Young-diagram inequalities for an SU(4) strip with four sites, two triangles and one pendant site per cell

For each n ∈ ℤ, the sites aₙ, bₙ, cₙ and dₙ have four states (colours), P swaps two sites, and

H = Σₙ [P(aₙ, bₙ) + P(bₙ, aₙ₊₁) + 2 [P(aₙ, cₙ) + P(cₙ, aₙ₊₁) + P(bₙ, cₙ) + P(cₙ, dₙ)]].

Bound the ground-state energy per cell, e, in exact rationals.

Bounds and percentage ranges are rounded outwards (lower ends down, upper ends up), but values after ≈ are rounded to the nearest. The gap and percentages come from the printed bounds.

Averaged over n, let x = ⟨P(aₙ, bₙ) + P(bₙ, aₙ₊₁)⟩/2, y = ⟨P(aₙ, cₙ) + P(cₙ, aₙ₊₁)⟩/2, z = ⟨P(bₙ, cₙ)⟩ and u = ⟨P(cₙ, dₙ)⟩, so that e = 2x + 4y + 2z + 2u. A block here is two groups of sites, with one coupling inside each and one between them. The sum P(A) of all swaps in a group equals Σ(column − row) over the boxes of its Young diagram, which has at most four rows and is written by row lengths. The swaps across are P(A; B) = P(A ∪ B) − P(A) − P(B), and α⊗β → γ gives the diagrams of A, B and A ∪ B. A block's lowest level, averaged over its images under the lattice's symmetries, is a linear inequality on the means, and a linear program combines these.

Single bonds give x ≥ −1, y ≥ −1, z ≥ −1 and u ≥ −1, so e ≥ −2 − 4 − 2 − 2 = −10. Such blocks of three or four gain nothing in x, y, z and u alone.

Blocks of up to five sites:
- P(b₁, c₁, b₂, c₂; a₂) is least for [211]⊗[1] → [2111], at −5 + 2 = −3, so x + y ≥ −3/2 (the last optimum had −2).
- 2P(a₁, c₁; b₁) − P(a₁, c₁) is least for [11]⊗[1] → [111], at 2(−3 + 1) − (−1) = −3, tied with [2]⊗[1] → [21], so 2x − y + 2z ≥ −3.
- P(a₁, b₁, d₁, a₂; c₁) is least for [211]⊗[1] → [2111], at −5 + 2 = −3, so 2y + z + u ≥ −3 (was −4).
Then e = (10/7)(x + y) + (2/7)(2x − y + 2z) + (10/7)(2y + z + u) + (4/7)u ≥ −15/7 − 6/7 − 30/7 − 4/7 = −55/7 ≈ −7.8571. An optimal point is x = −13/14, y = −4/7, z = −6/7, u = −1. Such blocks of six gain nothing in x, y, z and u alone.

Bring in the uncoupled p = ⟨P(aₙ, aₙ₊₁)⟩, which must cancel in the end:
- 3P(a₁, c₁, a₂; b₁) − P(a₁, c₁, a₂) is least for [111]⊗[1] → [1111], at 3(−6 + 3) − (−3) = −6, tied with [21]⊗[1] → [211] and [3]⊗[1] → [31], so 6x − 2y + 3z − p ≥ −6.
- P(a₁, b₁, c₁, b₂, c₂; a₂) is least for [221]⊗[1] → [2211], at −5 + 2 = −3, tied with [311]⊗[1] → [3111], so 2x + 2y + p ≥ −3.
- 2P(a₁, a₂; b₁) − P(a₁, a₂) is least for [11]⊗[1] → [111], at 2(−3 + 1) − (−1) = −3, tied with [2]⊗[1] → [21], so 4x − p ≥ −3.
Then e = (1/13)(6x − 2y + 3z − p) + (4/13)(2x + 2y + p) + (3/13)(4x − p) + (23/13)(2y + z + u) + (3/13)u ≥ −6/13 − 12/13 − 9/13 − 69/13 − 3/13 = −99/13 ≈ −7.6154. An optimal point is x = −21/26, y = −15/26, z = −11/13, u = −1, p = −3/13.

Bring in the uncoupled q = ⟨P(bₙ, dₙ)⟩, which must cancel in the end:
- 2P(a₁, d₁, a₂; b₁, c₁) − P(b₁, c₁) is least for [111]⊗[2] → [2111], at 2(−5 + 3 − 1) − 1 = −7, tied with [21]⊗[11] → [2111] and [21]⊗[2] → [221], so 4x + 4y − z + 2u + 2q ≥ −7.
- 2P(b₁, d₁; c₁) − P(b₁, d₁) is least for [11]⊗[1] → [111], at 2(−3 + 1) − (−1) = −3, tied with [2]⊗[1] → [21], so 2z + 2u − q ≥ −3.
Then e = (1/18)(4x + 4y − z + 2u + 2q) + (1/18)(6x − 2y + 3z − p) + (5/18)(2x + 2y + p) + (2/9)(4x − p) + (5/3)(2y + z + u) + (1/9)(2z + 2u − q) ≥ −7/18 − 1/3 − 5/6 − 2/3 − 5 − 1/3 = −68/9 ≈ −7.5556. An optimal point is x = −7/9, y = −2/3, z = −25/27, u = −20/27, p = −1/9, q = −1/3.

All two-group blocks of up to six among seven consecutive sites (ordered a₁, b₁, c₁, d₁, a₂, …), with 17 unknowns, give e ≥ −7.4802 from 10 inequalities, a separate certificate that is not printed. The uncoupled p and q were picked with hindsight, by trying subsets of the means in this program's certificate.

From above, take products of antisymmetrized blocks. A swap is −1 inside one, and between blocks its mean is the chance of equal colours. Periods of 1, 2 and 3 cells were searched.
- Single sites, repeated every cell: give colour 1 to a₁, d₁, colour 2 to b₁ and colour 3 to c₁. Then x = 0, y = 0, z = 0 and u = 0, so e ≤ 0.
- Pairs, repeated every cell: antisymmetrize a₁b₁ in colours {1, 2} and c₁d₁ in colours {3, 4}. Then x = (−1 + 1/2)/2 = −1/4, y = 0, z = 0 and u = −1, so e ≤ −5/2 = −2.5.
- Up to four sites, repeated every cell: antisymmetrize a₁b₁c₁d₁ in a singlet. Then x = (−1 + 1/4)/2 = −3/8, y = (−1 + 1/4)/2 = −3/8, z = −1 and u = −1, so e ≤ −25/4 = −6.25.

Numerically, weighted clusters of 8 sites certify e ≥ −7.168 (0.6 s for the best cluster tried), and a matrix-product state of bond dimension 32 certifies e ≤ −6.738 (13 s). The gap between the rational bounds −7.4802 (from all two-group blocks) and −25/4 is 1.23, about 13% of the best upper bound's depth below the infinite-temperature energy of 2.5. By the numerical bounds, the rational lower bound's own error is 25 to 61% of that gap.

The matrix-product state has x = −0.491, y = −0.498, z = −1.000, u = −0.883, p = 0.355 and q = −0.886 (uncertified).

With coupling J on the y, z and u bonds, e = 2x + 2Jy + Jz + Ju. Leaving out the uncoupled pairs, the inequalities above give:

J | optimal x, y, z, u | e ≥
0 to 4/7 | −1, −1/2, −3/4, −1 | −2 − (11/4)J
4/7 to 4 | −13/14, −4/7, −6/7, −1 | −13/7 − 3J